Testing second-order perturbation theory for a quadratic-plus-quartic potential on the line

(a) A particle on the line has H = −d²/dx² + V with V = x⁴ + 19x²/5 (ħ²/2m = 1). E₀ is its lowest energy among odd states. Let C be the energy through second order in P = x⁴ − x²/5. First order is too high and the second-order term is negative, which suggests E₀ ≥ C. Prove or refute this.
(b) As in (a), with V = x⁴ + 10x²/3 and P = x⁴ − 2x²/3.

Bounds are rounded outwards (lower ones down, upper ones up), and in the proof C is rounded towards E₀. Gaps and percentages come from the rounded numbers as printed.

(a) Writing ψ = xf(|x|) makes f a radial function in 3 dimensions, with ∇²f = f″ + 2f′/x and weight x². Below, x stands for |x|.

Without P the state is φ = e^(−x²), at energy 6. Averaging over the normalized φ², ⟨xⁿ⁺²⟩/⟨xⁿ⟩ = (n + 3)/4, so ⟨x²⟩ = 3/4, ⟨x⁴⟩ = 15/16, ⟨x⁶⟩ = 105/64 and ⟨x⁸⟩ = 945/256. Then the first order is ⟨x⁴ − x²/5⟩ = 15/16 − 3/20 = 63/80. The correction gφ solves −∇²g + 4xg′ = −x⁴ + x²/5 + 63/80, and matching powers gives g = −x⁴/16 − 21x²/160. The second order is
  ⟨g(P − 63/80)⟩ = ⟨−x⁸/16 − 19x⁶/160 + 483x⁴/6400 + 1323x²/12800⟩ = −945/4096 − 399/2048 + 1449/20480 + 3969/51200 = −3549/12800
so C = 6 + 63/80 − 3549/12800 = 83331/12800 < 6.5103.

For real W(x), integrating ‖f′ + Wf‖² by parts gives H = A†A + U, with A = d/dx + W and U = V + div W − W², where div W = W′ + 2W/x (it is enough to treat f that vanish near x = 0). As A†A ≥ 0, E₀ ≥ inf U, and a number lies under U if the difference can be written with no negative term. With W = kx² + bx + a, U = (1 − k²)x⁴ − 2bkx³ + (−2ak − b² + 19/5)x² + (4k − 2ab)x + 3b − a² + 2a/x, and inf U is largest near a = 0.0723, b = 1.91 and k = 0.414. For W = 2x²/5 + 19x/10 + 9/100,
  div W = 8x/5 + 57/10 + 9/(50x) and W² = 4x⁴/25 + 38x³/25 + 1841x²/500 + 171x/500 + 81/10000
  U = 21x⁴/25 − 38x³/25 + 59x²/500 + 629x/500 + 56919/10000 + 9/(50x)
  x(U − 105/16) = 21x⁵/25 − 38x⁴/25 + 59x³/500 + 629x²/500 − 4353x/5000 + 9/50 = (x − 9/10)²[(x − 1/2)²(21x/25 + 18196/21875) + 4x²/21875 + 3939x/87500] + (16/875)(x − 159/200)² ≥ 0
so E₀ ≥ 105/16 = 6.5625. That exceeds C, so the claim is true here.

Upper bound. The mean energy of any trial state is at least E₀. The state f = e^(−ax²/2) has ⟨xⁿ⁺²⟩/⟨xⁿ⟩ = (n + 3)/(2a), and kinetic energy 3a/2. So ⟨H⟩ = 3a/2 + 15/(4a²) + 57/(10a), which has a minimum near a = 2.42, and a = 5/2 gives E₀ ≤ 15/4 + 3/5 + 57/25 = 663/100 = 6.63.

A more flexible state does better. Take f = (1 + 2x²/5)φ with φ = e^(−3x²/2), so that f′/φ = −6x³/5 − 11x/5. Averaging over the normalized φ², ⟨xⁿ⁺²⟩/⟨xⁿ⟩ = (n + 3)/6, so ⟨x²⟩ = 1/2, ⟨x⁴⟩ = 5/12, ⟨x⁶⟩ = 35/72 and ⟨x⁸⟩ = 35/48. Then
  norm = ⟨4x⁴/25 + 4x²/5 + 1⟩ = 1/15 + 2/5 + 1 = 22/15
  kinetic = ⟨36x⁶/25 + 132x⁴/25 + 121x²/25⟩ = 7/10 + 11/5 + 121/50 = 133/25
  potential = ⟨4x⁸/25 + 176x⁶/125 + 101x⁴/25 + 19x²/5⟩ = 7/60 + 154/225 + 101/60 + 19/10 = 1973/450
and E₀ ≤ (133/25 + 1973/450)/(22/15) = 397/60 < 6.6167.

So 6.5625 ≤ E₀ ≤ 6.6167, a gap of 0.82% of the height above the bottom of the well. Numerically (uncertified) E₀ ≈ 6.61596. On the same scale the lower bound misses it by 0.81%, and the upper bounds 6.6300 and 6.6167 by 0.21% and 0.011%. C ≈ 6.51023 lies below the numerical E₀ by 1.6% of that scale.

(b) Without P the state is φ = e^(−x²), at energy 6. Averaging over the normalized φ², ⟨xⁿ⁺²⟩/⟨xⁿ⟩ = (n + 3)/4, so ⟨x²⟩ = 3/4, ⟨x⁴⟩ = 15/16, ⟨x⁶⟩ = 105/64 and ⟨x⁸⟩ = 945/256. Then the first order is ⟨x⁴ − 2x²/3⟩ = 15/16 − 1/2 = 7/16. The correction gφ solves −∇²g + 4xg′ = −x⁴ + 2x²/3 + 7/16, and matching powers gives g = −x⁴/16 − 7x²/96. The second order is
  ⟨g(P − 7/16)⟩ = ⟨−x⁸/16 − x⁶/32 + 175x⁴/2304 + 49x²/1536⟩ = −945/4096 − 105/2048 + 875/12288 + 49/2048 = −287/1536
so C = 6 + 7/16 − 287/1536 = 9601/1536 < 6.25066.

With W = kx² + bx + a, U = (1 − k²)x⁴ − 2bkx³ + (−2ak − b² + 10/3)x² + (4k − 2ab)x + 3b − a² + 2a/x, and inf U is largest near a = 0.0786, b = 1.79 and k = 0.436. For W = 2x²/5 + 11x/6 + 1/15,
  div W = 8x/5 + 11/2 + 2/(15x) and W² = 4x⁴/25 + 22x³/15 + 3073x²/900 + 11x/45 + 1/225
  U = 21x⁴/25 − 22x³/15 − 73x²/900 + 61x/45 + 2473/450 + 2/(15x)
  x(U − 94/15) = 21x⁵/25 − 22x⁴/15 − 73x³/900 + 61x²/45 − 347x/450 + 2/15 = (x − 1)²[(x − 1/2)²(21x/25 + 4/75) + (x − 1/3)² + x/180 + 2/225] + x³/100 ≥ 0
so E₀ ≥ 94/15 > 6.26666. That exceeds C, so the claim is true here.

Upper bound. The state f = e^(−ax²/2) has ⟨xⁿ⁺²⟩/⟨xⁿ⟩ = (n + 3)/(2a), and kinetic energy 3a/2. So ⟨H⟩ = 3a/2 + 15/(4a²) + 5/a, which has a minimum near a = 2.34, and a = 7/3 gives E₀ ≤ 7/2 + 135/196 + 15/7 = 1241/196 < 6.33164.

A more flexible state does better. Take f = (1 + x²/2)φ with φ = e^(−3x²/2), so that f′/φ = −3x³/2 − 2x. Averaging over the normalized φ², ⟨xⁿ⁺²⟩/⟨xⁿ⟩ = (n + 3)/6, so ⟨x²⟩ = 1/2, ⟨x⁴⟩ = 5/12, ⟨x⁶⟩ = 35/72 and ⟨x⁸⟩ = 35/48. Then
  norm = ⟨x⁴/4 + x² + 1⟩ = 5/48 + 1/2 + 1 = 77/48
  kinetic = ⟨9x⁶/4 + 6x⁴ + 4x²⟩ = 35/32 + 5/2 + 2 = 179/32
  potential = ⟨x⁸/4 + 11x⁶/6 + 13x⁴/3 + 10x²/3⟩ = 35/192 + 385/432 + 65/36 + 5/3 = 7855/1728
and E₀ ≤ (179/32 + 7855/1728)/(77/48) = 2503/396 < 6.32071.

So 6.26666 ≤ E₀ ≤ 6.32071, a gap of 0.86% of the height above the bottom of the well. Numerically (uncertified) E₀ ≈ 6.320159. On the same scale the lower bound misses it by 0.85%, and the upper bounds 6.33164 and 6.32071 by 0.18% and 0.0087%. C ≈ 6.250651 lies below the numerical E₀ by 1.1% of that scale.